The order of the low levels of HeH₃³⁺ (75° rhombus, R = 1.5 bohr)

Two electrons move in the continuum around fixed nuclei: H(1), He, H(2) and H(3) go round a rhombus of side R, whose angle at H(1) is 75°, where R = 1.5. In atomic units Ĥ = h₁ + h₂ + 1/r₁₂, with h = −∇²/2 − 1/r_H(1) − 2/r_He − 1/r_H(2) − 1/r_H(3). Energies omit the nuclear repulsion, 2·1/1.5 + 2·2/1.5 + 2/1.826 + 1/2.38 ≈ 5.515. The point group is C2v, with H(1) at (0, 1.19, −0.18), He at (0, 0, 0.73), H(2) at (0, −1.19, −0.18) and H(3) at (0, 0, −1.10). Levels are numbered 1¹A₁, 2¹A₁, … in each sector. How much of their order can be proved?

Bounds are rounded outwards (lower ones down, upper ones up). Gaps come from the printed numbers.

The states of h below −0.6 are counted by the eigenvalues above 1 of its Birman–Schwinger kernel. Expanding that in 2024 Sturmians, with a bound on the rest, shows that eigenvalue number 30 is at most 0.967, so there are only 29: 12×a₁ + 7×b₂ + 7×b₁ + 3×a₂. Gaussian orbitals |i⟩ approximate those, and 5×a₁ + 3×b₂ + a₂ + 2×b₁ more allow for correlation. Bounds on their residuals prove h ≥ Σ eᵢ|i⟩⟨i| − 0.6(1 − P), where P projects on all 40. These are the main ones used below, with their radius about the centre of charge, their mean inverse distance from each kind of centre (which shows where they sit) and their e:

orbital | √⟨r²⟩ | ⟨1/r_H(1)⟩ | ⟨1/r_He⟩ | ⟨1/r_H(3)⟩ | e
1a₁ | 1.02 | 0.74 | 1.86 | 0.65 | −3.976
2a₁ | 1.40 | 0.73 | 0.94 | 1.13 | −2.722
1b₂ | 1.55 | 0.95 | 0.70 | 0.62 | −2.489
1b₁ | 1.75 | 0.57 | 0.69 | 0.57 | −1.970
3a₁ | 2.1 | 0.68 | 0.65 | 0.65 | −1.740
4a₁ | 2.3 | 0.52 | 0.60 | 0.60 | −1.570
2b₂ | 2.3 | 0.52 | 0.55 | 0.50 | −1.395
5a₁ | 2.6 | 0.46 | 0.51 | 0.47 | −1.270

Without repulsion a configuration has its bare energy, the sum of its e. A state with an electron outside P is only known to lie above −3.976 − 0.6 = −4.576, a ceiling on every bound from these orbitals. Bazley's projection restores part of the repulsion: by Cauchy–Schwarz, 1/r₁₂ is at least the operator that is (Q r₁₂ Q)⁻¹ on a set Q of configurations and 0 elsewhere, so that replacement lowers every level. Here Q holds all 1600 products, and the true Ĥ in the same space gives upper bounds (20 s). Each gap is relative to the level's distance below the one-electron ion at −3.975.

level | leading configuration (uncertified) | its bare energy | lower | upper | gap
1¹A₁ | (1a₁)² 93% | −3.976 − 3.976 = −7.952 | −6.964 | −6.911 | 1.8%
1³A₁ | 1a₁ 2a₁ 98% | −3.976 − 2.722 = −6.698 | −6.122 | −6.111 | 0.51%
2¹A₁ | 1a₁ 2a₁ 89% | −3.976 − 2.722 = −6.698 | −5.891 | −5.835 | 3.0%
1³B₂ | 1a₁ 1b₂ 98% | −3.976 − 2.489 = −6.465 | −5.886 | −5.877 | 0.47%
1¹B₂ | 1a₁ 1b₂ 95% | −3.976 − 2.489 = −6.465 | −5.763 | −5.736 | 1.5%
1³B₁ | 1a₁ 1b₁ 97% | −3.976 − 1.970 = −5.946 | −5.391 | −5.381 | 0.71%
1¹B₁ | 1a₁ 1b₁ 92% | −3.976 − 1.970 = −5.946 | −5.317 | −5.295 | 1.7%
2³A₁ | 1a₁ 3a₁ 96% | −3.976 − 1.740 = −5.716 | −5.220 | −5.209 | 0.89%
3¹A₁ | 1a₁ 3a₁ 87% | −3.976 − 1.740 = −5.716 | −5.176 | −5.149 | 2.3%
3³A₁ | 1a₁ 4a₁ 92% | −3.976 − 1.570 = −5.546 | −5.071 | −5.060 | 1.0%
4¹A₁ | 1a₁ 4a₁ 85% | −3.976 − 1.570 = −5.546 | −5.037 | −5.016 | 2.0%
2³B₂ | 1a₁ 2b₂ 93% | −3.976 − 1.395 = −5.371 | −4.915 | −4.903 | 1.3%
2¹B₂ | 1a₁ 2b₂ 86% | −3.976 − 1.395 = −5.371 | −4.905 | −4.888 | 1.9%
4³A₁ | 1a₁ 5a₁ 54% | −3.976 − 1.270 = −5.246 | −4.856 | −4.846 | 1.1%

The same calculation puts every other level at −4.830 or above, so exactly 7·1 + 7·3 = 28 states lie lower, counting each level's spin and spatial degeneracy. The proved order is 1¹A₁ < 1³A₁ < {2¹A₁, 1³B₂} < 1¹B₂ < 1³B₁ < 1¹B₁ < 2³A₁ < 3¹A₁ < 3³A₁ < 4¹A₁ < {2³B₂, 2¹B₂} < 4³A₁, with overlapping enclosures in braces.

Separate Temple–Lehmann bounds with correlated Gaussians narrow 1¹A₁ to [−6.9160678, −6.9160310], 1³A₁ to [−6.1123285, −6.1122687] and 1³B₂ to [−5.8778318, −5.8777825].

Where one configuration makes up at least half of both a triplet and a singlet of the same symmetry, the best of these enclosures test Hund's rule. The means are those of the pure configuration in each spin:

configuration | levels | ⟨r₁₂⟩ | ⟨1/r₁₂⟩ | singlet − triplet | lower level
1a₁ 2a₁ | 1³A₁, 2¹A₁ | 1.89, 1.53 | 0.603, 0.918 | [0.2212687, 0.2773285] | triplet
1a₁ 1b₂ | 1³B₂, 1¹B₂ | 1.89, 1.59 | 0.609, 0.799 | [0.1147825, 0.1418318] | triplet
1a₁ 1b₁ | 1³B₁, 1¹B₁ | 1.96, 1.75 | 0.596, 0.736 | [0.064, 0.096] | triplet
1a₁ 3a₁ | 2³A₁, 3¹A₁ | 2.17, 2.12 | 0.531, 0.633 | [0.033, 0.071] | triplet
1a₁ 4a₁ | 3³A₁, 4¹A₁ | 2.31, 2.24 | 0.519, 0.611 | [0.023, 0.055] | triplet
1a₁ 2b₂ | 2³B₂, 2¹B₂ | 2.35, 2.31 | 0.504, 0.556 | [−0.002, 0.027] | undecided